Pairing of 6 active neutrons in the orbits above ⁴⁰Ca: quasi-spin bounds

Above a frozen core, the model keeps four levels (f7/2, p3/2, p1/2, f5/2) at ε = 0, 2.1, 4, 6.5 MeV, with room for Ω = 4, 2, 1, 3 time-reversed pairs. All 6 neutrons are paired (seniority 0). With p_j pairs in level j, and S₊ = Σ S_j₊ creating a pair in any state,
H = 4.2 p₂ + 8 p₃ + 13 p₄ − G S₊S₋, G = 0.3 MeV.
Bound the lowest energy E in this sector.

Bounds are rounded outwards (lower ones down, upper ones up), and the terms that go into them to the safe side. Gaps come from the printed numbers, unless stated otherwise.

The levels are quasi-spins 2, 1, 1/2, 3/2, with S_j₊S_j₋ = p_j(Ω_j − p_j + 1). The Fermi sea p = (3, 0, 0, 0) gives E ≤ 0 − 0.3·(3·2) = −1.8. The total quasi-spin is ≤ 5, so its Casimir gives S₊S₋ ≤ 3·8 = 24 and E ≥ 0 − 0.3·24 = −7.2. The state φ that attains 24 fills each level to 3/10, and has energy (3/10)·55.4 − 7.2 ≤ 9.420.

Schur complement. The state φ draws 3 of 10 places without replacement, so its energy variance is (3·7/9)·[606.28/10 − (55.4/10)²] ≤ 69.8516. Orthogonal to φ the quasi-spin is ≤ 4, so S₊S₋ ≤ 2·7 and H ≥ 0 − 0.3·14 = −4.2. The lower root of (9.42 − E)(−4.2 − E) = 69.8516 gives E ≥ −8.171.

Two-level pieces. Write H as a sum of three pieces, each with one step of the spectrum and a share of G, so that E is at least the sum of their minima. With q pairs above level k, a piece is tridiagonal in q, for two quasi-spins that Perron–Frobenius makes maximal.
k | piece | quasi-spins | q | lowest ≥
1 | 4.2 q − 0.252 S₊S₋ | 2, 3 | 0 to 3 | −2.2951
2 | 3.8 q − 0.045 S₊S₋ | 3, 2 | 0 to 3 | −0.5662
3 | 5 q − 0.003 S₊S₋ | 7/2, 3/2 | 0 to 3 | −0.0451
Piece 1 has diagonal (−1.512, 1.176, 4.872, 9.576) and off-diagonal −0.252·(6, √60, √48). Shifted by 2.2951, its pivots are 0.783, 0.552, 0.261, 0.21 > 0.
Piece 2 has diagonal (−0.54, 3.17, 7.06, 11.13) and off-diagonal −0.045·(√48, √60, 6). Shifted by 0.5662, its pivots are 0.0262, 0.0263, 3.00, 12 > 0.
Piece 3 has diagonal (−0.045, 4.955, 9.967, 14.991) and off-diagonal −0.003·(√45, √48, √21). Shifted by 0.0451, its pivots are 0.000100, 0.950, 10.0, 15 > 0.
Summing all three, E ≥ −2.907.

Barta. No off-diagonal element of H is positive, so E is at least the least local energy Hψ/ψ of any ψ > 0. With the amplitude Π x_j^p_j on each placement of the 3 pairs, Hψ/ψ = Σ 2ε_j p_j − G[3 + (Σ p_j/x_j)(Σ (Ω_j − p_j) x_j)]. For x = 1, 0.251, 0.164, 0.103, the five lowest of the 15 fillings p and the highest are
(0, 2, 1, 0): 16.4 − 0.3·(3 + 14.0657·4.309) ≥ −2.683
(3, 0, 0, 0): 0 − 0.3·(3 + 3·1.975) ≥ −2.678
(0, 2, 0, 1): 21.4 − 0.3·(3 + 17.6769·4.37) ≥ −2.675
(0, 0, 0, 3): 39 − 0.3·(3 + 29.1263·4.666) ≥ −2.671
(0, 1, 0, 2): 30.2 − 0.3·(3 + 23.4016·4.518) ≥ −2.419
(1, 0, 0, 2): 26 − 0.3·(3 + 20.4175·3.769) ≥ 2.013
So E ≥ −2.683.

Cauchy–Schwarz. With weights w = 0.75041, 0.14286, 0.0375, 0.06923 of sum 1, S₊S₋ ≤ Σ S_j₊S_j₋/w_j, so H ≥ Σ f_j(p_j) with convex f_j:
f₁ = −(0.3/0.75041) p(5 − p), increments −1.599, −0.800, 0, 0.800
f₂ = 4.2 p − (0.3/0.14286) p(3 − p), increments 8×10⁻⁵, 4.200
f₃ = 8 p − (0.3/0.0375) p(2 − p), increments 0
f₄ = 13 p − (0.3/0.06923) p(4 − p), increments −0.0001, 8.667, 17.333
The 3 smallest increments end at −0.0001 (next: 0) and give p = (2, 0, 0, 1), so E ≥ −2.3987 + 0 + 0 − 0.0002 ≥ −2.3989.

The projected BCS state (S₁₊ + 0.18 S₂₊ + 0.098 S₃₊ + 0.061 S₄₊)³|0⟩/3! has a squared norm of about 4.52, the t³ coefficient of (1 + t)⁴ (1 + 0.0324 t)² (1 + 0.009604 t) (1 + 0.003721 t)³. It has ⟨p⟩ ≈ 2.88, 0.0890, 0.0134, 0.0156 and, from unrounded values, Σ 2ε_j⟨p_j⟩ ≤ 0.68399 and ⟨S₊S₋⟩ ≥ 10.1814, so E ≤ 0.68399 − 0.3·10.1814 ≤ −2.3704. Barta's least and greatest local energies Hψ/ψ for a converged ψ > 0 (15 components, 10 ms) give −2.3730 ≤ E ≤ −2.3729, with ⟨p⟩ ≈ 2.88, 0.0902, 0.0136, 0.0159. That upper bound is a gain of 0.5729 MeV on the sea, of which this projected state misses 0.44%.

The column G = 0.3 gives the gap from each lower bound above to −2.3729, as a share of that gain. The other two use their own gains, and retuned, unrounded bounds.
method | G = 0.075 | G = 0.3 | G = 1.2 | time
Casimir | 4415% | 843% | 114% | <1 ms
Schur | 13911% | 1012% | 58% | <1 ms
two-level pieces | 80% | 93% | 12% | 30 ms
Barta | 86% | 54% | 7.6% | 30 ms
Cauchy–Schwarz | 0.15% | 4.5% | 37% | 40 ms